Casimir bounds for Cr₁₆ as a 16-site fragment of the honeycomb lattice

All 16 sites are Cr³⁺ (s = 3/2). H = Σ J Sᵢ·Sⱼ over 17 bonds (model values, cm⁻¹):
J = 8 on 1–2, 2–3, 2–5, 4–5, 4–6, 5–7, 6–9, 7–8, 7–10, 8–11, 9–10, 10–12, 11–13, 12–13, 12–15, 14–15, 15–16
Bound E₀, the lowest of its 4.3×10⁹ energies, by splitting H into solvable pieces.

Bounds, including those in the coupled state's steps, are rounded outwards (lower ones down, upper ones up). Gaps, the slack and its shares come from the printed numbers.

If H is a sum of pieces, E₀ is at least the sum of their lowest eigenvalues. S(A) sums the spins on the sites A, so S(A)² = Σ s(s+1) + 2Σ Sᵢ·Sⱼ. Two such spins of sizes a and b, coupled to c (written a ⊗ b → c), have S(A)·S(B) = [c(c+1) − a(a+1) − b(b+1)]/2. Images are under the 8 symmetries generated by (14 16), (1 3) and (1 14)(2 15)(3 16)(4 13)(5 12)(6 11)(7 10)(8 9).

Minimizing each bond, E₀ ≥ −17×8×(3/2)×(3/2 + 1) = −510. That would need S₂·S(1,3,5) = −3×3.75 = −11.25, below its minimum −8.25.

A star is a site with some of its neighbours. A linear program shares the couplings among stars:
  8 S₂·S(1,3,5) ≥ −8×(3/2)×(9/2 + 1) = −66; likewise S₁₅·S(12,14,16)
  4 S₇·S(5,8,10) ≥ −4×(3/2)×(9/2 + 1) = −33; likewise S₁₀·S(7,9,12)
  4 S₄·S(5,6) ≥ −4×(3/2)×(3 + 1) = −24; likewise S₁₃·S(11,12)
  4 S₅·S(4,7) ≥ −4×(3/2)×(3 + 1) = −24; likewise S₁₂·S(10,13)
  4 S₆·S(4,9) ≥ −4×(3/2)×(3 + 1) = −24; likewise S₁₁·S(8,13)
  4 S₈·S(7,11) ≥ −4×(3/2)×(3 + 1) = −24; likewise S₉·S(6,10)
Pairs in several pieces get their full J: 2×4 = 8 on 4–5, 4–6, 5–7, 6–9, 7–8, 7–10 (and pairs equivalent by symmetry). So E₀ ≥ −2×66 − 2×33 − 2×24 − 2×24 − 2×24 − 2×24 = −390.

Any state's mean energy bounds E₀ from above. A collinear state with 2, 4, 7, 9, 11, 12, 14, 16 down satisfies every bond and gives −17×18 = −306. In a coupled state Sᵢ acts as gᵢS(A) (projection theorem), with g = 1 at first. Joining A to B adds the energy K times the product S(A)·S(B), where K = Σ J gᵢgⱼ over the bonds between them:
  Align S(1,3,5) to 9/2: g = 1/3.
  Align S(12,14,16) to 9/2: g = 1/3.
  S(1,3,5) with S₂, 9/2 ⊗ 3/2 → 3: product (12 − 24.75 − 3.75)/2 = −8.25, K = 3×8×(1/3) = 8, energy −66; g scales by (24.75 − 8.25)/12 = 11/8 and −3/8.
  S(1,2,3,5) with S₆, 3 ⊗ 3/2 → 9/2: product (24.75 − 12 − 3.75)/2 = 4.5, K = 0, energy 0; g scales by (12 + 4.5)/24.75 = 2/3 and 1/3.
  S(1,2,3,5,6) with S₄, 9/2 ⊗ 3/2 → 3: product (12 − 24.75 − 3.75)/2 = −8.25, K = 8×(11/36) + 8×(1/3) = 46/9, energy −253/6; g scales by (24.75 − 8.25)/12 = 11/8 and −3/8.
  S(12,14,16) with S₁₅, 9/2 ⊗ 3/2 → 3: product (12 − 24.75 − 3.75)/2 = −8.25, K = 3×8×(1/3) = 8, energy −66; g scales by (24.75 − 8.25)/12 = 11/8 and −3/8.
  S₁₁ with S(12,14,15,16), 3/2 ⊗ 3 → 9/2: product (24.75 − 3.75 − 12)/2 = 4.5, K = 0, energy 0; g scales by (3.75 + 4.5)/24.75 = 1/3 and 2/3.
  S(1…6) with S₁₀, 3 ⊗ 3/2 → 9/2: product (24.75 − 12 − 3.75)/2 = 4.5, K = 0, energy 0; g scales by (12 + 4.5)/24.75 = 2/3 and 1/3.
  S(11,12,14,15,16) with S₁₃, 9/2 ⊗ 3/2 → 3: product (12 − 24.75 − 3.75)/2 = −8.25, K = 8×(1/3) + 8×(11/36) = 46/9, energy −253/6; g scales by (24.75 − 8.25)/12 = 11/8 and −3/8.
  S₇ with S(11…16), 3/2 ⊗ 3 → 9/2: product (24.75 − 3.75 − 12)/2 = 4.5, K = 0, energy 0; g scales by (3.75 + 4.5)/24.75 = 1/3 and 2/3.
  S(1…6,10) with S₉, 9/2 ⊗ 3/2 → 3: product (12 − 24.75 − 3.75)/2 = −8.25, K = 8×(11/36) + 8×(1/3) = 46/9, energy −253/6; g scales by (24.75 − 8.25)/12 = 11/8 and −3/8.
  S(1…6,9,10) with S₈, 3 ⊗ 3/2 → 9/2: product (24.75 − 12 − 3.75)/2 = 4.5, K = 0, energy 0; g scales by (12 + 4.5)/24.75 = 2/3 and 1/3.
  S(1…6,8,9,10) with S(7,11…16), 9/2 ⊗ 9/2 → 0: product (0 − 24.75 − 24.75)/2 = −24.75, K = 8×(1331/5184)×(1/3) + 8×(1/3)×(1/3) + 2×8×(11/36)×(1/3) + 8×(121/432)×(11/36) = 3779/972, energy < −96.22.
So E₀ ≤ −2×66 − 3×253/6 − 96.22 = −354.72, with S = 0.

method | certified E₀ | relative gap to −368.75
17 bonds | ≥ −510.00 | 38%
+ 30 stars | ≥ −390.00 | 5.8%
+ mixtures of S(A)², S(B)², S(A)·S(B) on pairs, ≤ 6 connected sites, stars or bicliques (0.5 s) | ≥ −390.00 | 5.8%
SDP, ⟨O†O⟩ ≥ 0 for O linear in the spins (50 moments, <0.1 s) | ≥ −510.01 | 38%
SDP, O quadratic (2363 moments, 7 s) | ≥ −370.61 | 0.50%
collinear | ≤ −306.00 | 17%
coupled | ≤ −354.72 | 3.8%
matrix-product state (80 multiplets kept, S = 0, 2 s) | ≤ −368.75 | 0

Uncertified ⟨Sᵢ·Sⱼ⟩, averaged over images, in the matrix-product state (coupled state in brackets): −2.85 (−2.75) on 1–2, −2.36 (−2.75) on 2–5, −2.73 (−2.52) on 4–5, −2.86 (−2.75) on 4–6, −2.54 (−2.12) on 5–7, −2.90 (−2.52) on 6–9, −2.68 (−2.75) on 7–8, −2.53 (−2.52) on 7–10. The last split's slack, −368.75 + 390 = 21.25, divides among its pieces by how far their means in that state (from unrounded correlations) exceed their minima:
piece | mean | minimum | share with images
4 S₅·S(4,7) | −21.1 | −24 | 27%
4 S₇·S(5,8,10) | −31.0 | −33 | 19%
4 S₈·S(7,11) | −22.3 | −24 | 16%
4 S₄·S(5,6) | −22.4 | −24 | 15%
8 S₂·S(1,3,5) | −64.52 | −66 | 14%
4 S₆·S(4,9) | −23.03 | −24 | 9%